Casimir inequalities for a spin-(½, 1, ½) Heisenberg strip with three sites, one triangle and five squares per cell

Each cell n ∈ ℤ has spins aₙ, bₙ and cₙ of lengths ½, 1 and ½ (ħ = 1), and

H = Σₙ [aₙ·bₙ + bₙ·cₙ + 2 (aₙ·cₙ + aₙ·aₙ₊₁ + cₙ·cₙ₊₁) + cₙ·aₙ₊₂].

Bound the ground-state energy per cell, e, in exact rationals by adding angular momenta.

Bounds and percentage ranges are rounded outwards (lower ends down, upper ends up), but a fraction's decimal after ≈ is rounded to the nearest. The gap and percentages come from the printed bounds.

Averaged over n, let x = ⟨aₙ·bₙ + bₙ·cₙ⟩/2, y = ⟨aₙ·cₙ⟩, z = ⟨aₙ·aₙ₊₁ + cₙ·cₙ₊₁⟩/2 and u = ⟨cₙ·aₙ₊₂⟩, so that e = 2x + 2y + 4z + u. A block here is two groups of spins, with one coupling inside each and one between them. The pairs in a group of total length A add up to [A(A + 1) − Σs(s + 1)]/2, and groups of lengths A ≥ B have a scalar product in [−B(A + 1), AB]. A block's lowest level, averaged over its images under the lattice's symmetries, is a linear inequality on the means, and a linear program combines these.

Single bonds give x ≥ −1, y ≥ −3/4, z ≥ −3/4 and u ≥ −3/4, so e ≥ −2 − 3/2 − 3 − 3/4 = −29/4 = −7.25.

Blocks of three spins:
- With a₁ + c₁ of length 0 or 1, b₁·(a₁ + c₁) + 2 a₁·c₁ is at least 0 − 3/2 = −3/2 or −2 + 1/2 = −3/2, so x + y ≥ −3/4 (the last optimum had −7/4).
- a₂·(a₁ + a₃) ≥ −½×(1 + 1), so z ≥ −1/2 (was −3/4).
- a₃·(c₁ + a₂) ≥ −½×(1 + 1), so z + u ≥ −1 (was −3/2).
Then e = 2(x + y) + 3z + (z + u) ≥ −3/2 − 3/2 − 1 = −4. An optimal point is x = −1/4, y = −1/2, z = −1/2, u = −1/2.

Blocks of four spins:
- a₃·(c₁ + a₂ + a₄) ≥ −½×(3/2 + 1), so 2z + u ≥ −5/4 (was −3/2).
Then e = 2(x + y) + 2z + (2z + u) ≥ −3/2 − 1 − 5/4 = −15/4 = −3.75. An optimal point is x = −1/2, y = −1/4, z = −1/2, u = −1/4. Such blocks of five or six gain nothing in x, y, z and u alone.

Bring in the uncoupled p = ⟨cₙ·aₙ₊₁⟩ and q = ⟨bₙ·aₙ₊₁ + cₙ·bₙ₊₁⟩/2, which must cancel in the end:
- With b₁ + c₁ + a₂ of length 0, 1 or 2, 4 a₁·(b₁ + c₁ + a₂) + b₁·c₁ + b₁·a₂ + c₁·a₂ is at least 0 − 7/4 = −7/4, −4 − 3/4 = −19/4 or −6 + 5/4 = −19/4, so 5x + 4y + 4z + p + q ≥ −19/4.
- With b₁ + c₁ of length ½ or 3/2, −3 a₂·(b₁ + c₁) + b₁·c₁ is at least −3/4 − 1 = −7/4 or −9/4 + 1/2 = −7/4, so x − 3p − 3q ≥ −7/4.
- a₂·(a₁ + c₂ + a₃) ≥ −½×(3/2 + 1), so y + 2z ≥ −5/4.
- c₂·(c₁ + a₂ + c₃ + a₄) ≥ −½×(2 + 1), so y + 2z + u ≥ −3/2.
Then e = (3/8)(5x + 4y + 4z + p + q) + (1/8)(x − 3p − 3q) + (1/4)(y + 2z) + (1/4)(y + 2z + u) + (3/4)(2z + u) ≥ −57/32 − 7/32 − 5/16 − 3/8 − 15/16 = −29/8 = −3.625. An optimal point is x = −7/16, y = −1/4, z = −1/2, u = −1/4, p = 1/4, q = 3/16.

All two-group blocks of up to six among nine consecutive spins (ordered a₁, b₁, c₁, a₂, …), with 16 unknowns, give e ≥ −3.1918 from 13 inequalities, a separate certificate that is not printed. The uncoupled p and q were picked with hindsight, by trying subsets of the means in this program's certificate.

From above, take products of blocks in which two groups at full length are coupled to their least total spin. The projection theorem gives the moments, and a bond between blocks has their product. Periods of 1, 2 and 3 cells were searched.
- Single spins, repeated every two cells: point a₁, b₂, c₂ up and b₁, c₁, a₂ down. Then x = (−2×1/2 + 2×1/2)/4 = 0, y = −1/4, z = −1/4 and u = −1/4, so e ≤ −7/4 = −1.75.
- Pairs, repeated every two cells: couple a₁ with a₂ to a singlet, so that ⟨a₁·a₂⟩ = −3/4; couple b₁ with c₁ to total spin ½, pointing up, so that ⟨b₁·c₁⟩ = −1, ⟨bᶻ₁⟩ = 2/3 and ⟨cᶻ₁⟩ = −1/6; likewise b₂ with c₂, pointing down. Then x = (2×0 − 2×1)/4 = −1/2, y = 0, z = (−3/4 + 0 − 2×1/36)/4 = −29/144 and u = 0, so e ≤ −65/36 ≈ −1.8056.
- Up to four spins, repeated every two cells: couple a₁ + c₂ (spin 1) with c₁ + a₂ (spin 1) to a singlet, so that, for example, ⟨a₁·c₁⟩ = −1/2; point b₁, b₂ up. Then x = 0, y = −1/2, z = (−2×1/2 + 2×0)/4 = −1/4 and u = 0, so e ≤ −2.

Numerically, weighted clusters of 11 spins certify e ≥ −2.874 (0.8 s for the best cluster tried), and a matrix-product state of bond dimension 32 certifies e ≤ −2.691 (2 s). The gap between the rational bounds −3.1918 (from all two-group blocks) and −2 is 1.19, about 44% of |e| ≈ 2.691. By the numerical bounds, the rational lower bound's own error is 26 to 43% of that gap.

The matrix-product state has x = −0.233, y = −0.284, z = −0.355, u = −0.237, p = 0.200 and q = 0.098 (uncertified). Its excess over −29/8 is the sum of each inequality's slack times its multiplier:

inequality | slack | multiplier | product
5x + 4y + 4z + p + q ≥ −19/4 | 1.327 | 3/8 | 0.498
x − 3p − 3q ≥ −7/4 | 0.623 | 1/8 | 0.078
y + 2z ≥ −5/4 | 0.256 | 1/4 | 0.064
y + 2z + u ≥ −3/2 | 0.269 | 1/4 | 0.067
2z + u ≥ −5/4 | 0.303 | 3/4 | 0.227

These products, from the rounded means, add up to 0.934.

With coupling J on the x and u bonds, e = 2Jx + 2y + 4z + Ju. Keep to coupled pairs. Other blocks then matter too:
- a₂·(a₁ + b₂ + a₃) ≥ −½×(2 + 1), so x + 2z ≥ −3/2.
- a₃·(c₁ + a₂ + b₃ + a₄) ≥ −½×(5/2 + 1), so x + 2z + u ≥ −7/4.
- c₁·(b₁ + a₃) ≥ −½×(3/2 + 1), so x + u ≥ −5/4.

J | optimal x, y, z, u | e ≥
0 to 2 | −1/2, −1/4, −1/2, −1/4 | −5/2 − (5/4)J
2 to 8 | −1, 1/4, −1/4, −1/4 | −1/2 − (9/4)J